Six impenetrable particles of unequal masses

Point particles of masses 1, 3, 1, 3, 6 and 2 keep that order in a hard box of length 1. H = −Σ(1/mᵢ)∂ᵢ², and ψ vanishes at every contact, so this is a billiard in a 6-simplex. Bound its ground energy E, in units of π².

Bounds are rounded outwards (lower ones down, upper ones up). Percentages come from the printed bounds.

Equal masses m are free fermions with E = 91/m, and adding mass lowers E, so 91/6 ≤ E ≤ 91.

Let s₀, …, s₆ be the gaps. Their product φ is positive, and its local energy Hφ/φ, whose minimum is a lower bound (Barta), is 2/(s₀s₁) + 2/(3s₁s₂) + 2/(s₂s₃) + 2/(3s₃s₄) + 1/(3s₄s₅) + 1/(s₅s₆). Apply AM–GM with the weights (8, 2, 7, 4, 2, 6)/29. The resulting monomial is least at s = (8, 10, 9, 11, 6, 8, 6)/58, so π²E ≥ 8×29³/(6¹⁴·7⁷·8²⁴·9⁹·10¹⁰·11¹¹·12¹²)^(1/29), or E ≥ 30.64.

Dropping the kinetic energy of every (k + 1)-th particle turns it into a wall that may stand anywhere. A block between walls costs e/length², and by Hölder the blocks together cost at least (Σ∛e)³. Unequal blocks are triangles and tetrahedra, certified by finite elements. Their e and all cube roots are rounded down.

k | frozen particles | blocks' masses and e | cost
1 | 1, 3, 5 | (3) 1/3; (3) 1/3; (2) 1/2 | (0.693 + 0.693 + 0.793)³ ≥ 10.34
1 | 2, 4, 6 | (1) 1; (1) 1; (6) 1/6 | (1 + 1 + 0.550)³ ≥ 16.58
2 | 1, 4 | (3, 1) 3.111; (6, 2) 1.555 | (1.459 + 1.158)³ ≥ 17.92
2 | 2, 5 | (1) 1; (1, 3) 3.111; (2) 1/2 | (1 + 1.459 + 0.793)³ ≥ 34.39
2 | 3, 6 | (1, 3) 3.111; (3, 6) 1.214 | (1.459 + 1.066)³ ≥ 16.09
3 | 1, 5 | (3, 1, 3) 7.028; (2) 1/2 | (1.915 + 0.793)³ ≥ 19.85
3 | 2, 6 | (1) 1; (1, 3, 6) 6.090 | (1 + 1.826)³ ≥ 22.56
3 | 3 | (1, 3) 3.111; (3, 6, 2) 4.622 | (1.459 + 1.665)³ ≥ 30.48
3 | 4 | (1, 3, 1) 10.83; (6, 2) 1.555 | (2.212 + 1.158)³ ≥ 38.27

Each particle moves in k of its k + 1 rows, so E ≥ 10.34 + 16.58 ≥ 26.92, E ≥ (17.92 + 34.39 + 16.09)/2 ≥ 34.20 and E ≥ (19.85 + 22.56 + 30.48 + 38.27)/3 ≥ 37.05. From above, try Πsᵃ, with a power a for each gap.

gap | adjacent Σ1/m | a | Σ(1/m)/(2a − 1) | mean s
s₀ | 1 | 3/2 | 1/2 | 4/28 = 0.143
s₁ | 1 + 1/3 = 4/3 | 7/4 | 8/15 | 4.5/28 = 0.161
s₂ | 1/3 + 1 = 4/3 | 7/4 | 8/15 | 4.5/28 = 0.161
s₃ | 1 + 1/3 = 4/3 | 7/4 | 8/15 | 4.5/28 = 0.161
s₄ | 1/3 + 1/6 = 1/2 | 5/4 | 1/3 | 3.5/28 = 0.125
s₅ | 1/6 + 1/2 = 2/3 | 5/4 | 4/9 | 3.5/28 = 0.125
s₆ | 1/2 | 5/4 | 1/3 | 3.5/28 = 0.125

With Σ(2a + 1) = 28 and the fourth column's sum, Dirichlet's integral gives π²E ≤ 27×26×(289/90)/4. A polynomial factor improves on it:

degree | terms | E ≤ | excess over 38.27 | time
0 | 1 | 57.10 | 49% | 4 ms
1 | 7 | 56.84 | 49% | 4 ms
2 | 28 | 51.79 | 35% | 5 ms
3 | 84 | 50.72 | 33% | 10 ms

So 38.27 ≤ E ≤ 50.72, where the lower bound is the cost of freezing particle 4, since each row is a bound by itself. The last trial state has the mean gaps (0.146, 0.163, 0.165, 0.165, 0.119, 0.127, 0.115).